Temple's inequality for two electrons on a star with four arms

The bonds ⟨ij⟩ are 1–2, 1–3, 1–4, 1–5. An up and a down electron hop with amplitude −t, and have energy U on the same site and V on bonded sites. Enclose the lowest eigenvalue E₀ for
  (a) t = 1; U = 2; V = −1
  (b) t = 1; U = 6; V = −1
  (c) t = 2; U = 6; V = −1

Bounds on energies and overlaps are rounded outwards (lower ones down, upper ones up). Percentages come from the rounded numbers as printed.

(a) Let ψ depend on the particles' sites, in the order named. No off-diagonal element is positive, so by Perron–Frobenius some ground state is nonnegative and has every symmetry. Up to the site permutations (2 3 4 5) and (2 3), and exchanging the electrons, the amplitudes (with their weights) are ψ₁ on [1,1] (1), ψ₂ on [1,2] (8), ψ₃ on [2,2] (4), ψ₄ on [2,3] (12). The weight w counts the configurations that share an amplitude. H is symmetric for the squared norm Σ wψ², and ⟨H⟩ = Σ wψ(Hψ)/Σ wψ². On the amplitudes, H acts as
  (Hψ)₁ = 2ψ₁ − 8ψ₂
  (Hψ)₂ = −ψ₁ − ψ₂ − ψ₃ − 3ψ₄
  (Hψ)₃ = −2ψ₂ + 2ψ₃
  (Hψ)₄ = −2ψ₂

Delete row and column 2. What is left maps (1, 1, 1) to (2, 2, 0), so none of its levels is below the smallest entry-by-entry ratio of the second vector to the first (Barta). By interlacing, the second level of these equations is at least β = 0. Then ⟨(H − E₀)(H − β)⟩ ≥ 0 gives E₀ ≥ ⟨H⟩ − σ²/(β − ⟨H⟩), for a state of variance σ² with ⟨H⟩ < β (Temple), while E₀ ≤ ⟨H⟩.

ψ = (3, 2, 1, 1) has Hψ = (−10, −9, −2, −4), and
  ⟨ψ|ψ⟩ = 9 + 32 + 4 + 12 = 57
  ⟨ψ|Hψ⟩ = −30 − 144 − 8 − 48 = −230
  ⟨Hψ|Hψ⟩ = 100 + 648 + 16 + 192 = 956
So ⟨H⟩ = −230/57 ≤ −4.0350 and σ² = 956/57 − (230/57)² ≈ 0.4900. In terms of the three sums, Temple's bound is (β⟨ψ|Hψ⟩ − ⟨Hψ|Hψ⟩)/(β⟨ψ|ψ⟩ − ⟨ψ|Hψ⟩), so E₀ ≥ [−956]/[230] = −478/115 ≥ −4.1566.

ψ = (8, 6, 2, 3) has Hψ = (−32, −25, −8, −12), and
  ⟨ψ|ψ⟩ = 64 + 288 + 16 + 108 = 476
  ⟨ψ|Hψ⟩ = −256 − 1200 − 64 − 432 = −1952
  ⟨Hψ|Hψ⟩ = 1024 + 5000 + 256 + 1728 = 8008
So ⟨H⟩ = −1952/476 = −488/119 ≤ −4.1008 and σ² = 8008/476 − (1952/476)² ≈ 0.0066. Then E₀ ≥ [−8008]/[1952] = −1001/244 ≥ −4.1025. This state's squared overlap with the ground state is at least (β − ⟨H⟩)/(β − E₀) (Eckart), and so by the lower bound at least 0.999.

Hence −4.1025 ≤ E₀ ≤ −4.1008, a gap of 0.055% of the trial energy's depth below the best unsymmetrized configuration (at −1). Numerically (uncertified) E₀ ≈ −4.10170, so the upper bound has 53% of the slack.

(b) Now
  (Hψ)₁ = 6ψ₁ − 8ψ₂
  (Hψ)₂ = −ψ₁ − ψ₂ − ψ₃ − 3ψ₄
  (Hψ)₃ = −2ψ₂ + 6ψ₃
  (Hψ)₄ = −2ψ₂

Delete row and column 2. What is left maps (1, 1, 1) to (6, 6, 0), so β = 0.

ψ = (3, 4, 1, 2) has Hψ = (−14, −14, −2, −8), and
  ⟨ψ|ψ⟩ = 9 + 128 + 4 + 48 = 189
  ⟨ψ|Hψ⟩ = −42 − 448 − 8 − 192 = −690
  ⟨Hψ|Hψ⟩ = 196 + 1568 + 16 + 768 = 2548
So ⟨H⟩ = −690/189 = −230/63 ≤ −3.6507 and σ² = 2548/189 − (690/189)² ≈ 0.1532. Then E₀ ≥ [−2548]/[690] = −1274/345 ≥ −3.6928.

ψ = (12, 15, 3, 8) has Hψ = (−48, −54, −12, −30), and
  ⟨ψ|ψ⟩ = 144 + 1800 + 36 + 768 = 2748
  ⟨ψ|Hψ⟩ = −576 − 6480 − 144 − 2880 = −10080
  ⟨Hψ|Hψ⟩ = 2304 + 23328 + 576 + 10800 = 37008
So ⟨H⟩ = −10080/2748 = −840/229 ≤ −3.6681 and σ² = 37008/2748 − (10080/2748)² ≈ 0.0121. Then E₀ ≥ [−37008]/[10080] = −257/70 ≥ −3.6715. This state's squared overlap with the ground state is at least 0.999.

Hence −3.6715 ≤ E₀ ≤ −3.6681, a gap of 0.13% of the trial energy's depth below the best unsymmetrized configuration (at −1). Numerically E₀ ≈ −3.66936, so the lower bound has 63% of the slack.

(c) Now
  (Hψ)₁ = 6ψ₁ − 16ψ₂
  (Hψ)₂ = −2ψ₁ − ψ₂ − 2ψ₃ − 6ψ₄
  (Hψ)₃ = −4ψ₂ + 6ψ₃
  (Hψ)₄ = −4ψ₂

Delete row and column 2. What is left maps (1, 1, 1) to (6, 6, 0), so β = 0.

ψ = (4, 3, 1, 2) has Hψ = (−24, −25, −6, −12), and
  ⟨ψ|ψ⟩ = 16 + 72 + 4 + 48 = 140
  ⟨ψ|Hψ⟩ = −96 − 600 − 24 − 288 = −1008
  ⟨Hψ|Hψ⟩ = 576 + 5000 + 144 + 1728 = 7448
So ⟨H⟩ = −1008/140 = −36/5 = −7.2 and σ² = 7448/140 − (1008/140)² = 1.36. Then E₀ ≥ [−7448]/[1008] = −133/18 ≥ −7.3889.

ψ = (16, 13, 4, 7) has Hψ = (−112, −95, −28, −52), and
  ⟨ψ|ψ⟩ = 256 + 1352 + 64 + 588 = 2260
  ⟨ψ|Hψ⟩ = −1792 − 9880 − 448 − 4368 = −16488
  ⟨Hψ|Hψ⟩ = 12544 + 72200 + 3136 + 32448 = 120328
So ⟨H⟩ = −16488/2260 = −4122/565 ≤ −7.2955 and σ² = 120328/2260 − (16488/2260)² ≈ 0.0171. Then E₀ ≥ [−120328]/[16488] ≥ −7.2980. This state's squared overlap with the ground state is at least 0.999.

Hence −7.2980 ≤ E₀ ≤ −7.2955, a gap of 0.040% of the trial energy's depth below the best unsymmetrized configuration (at −1). Numerically E₀ ≈ −7.29713, so the upper bound has 65% of the slack.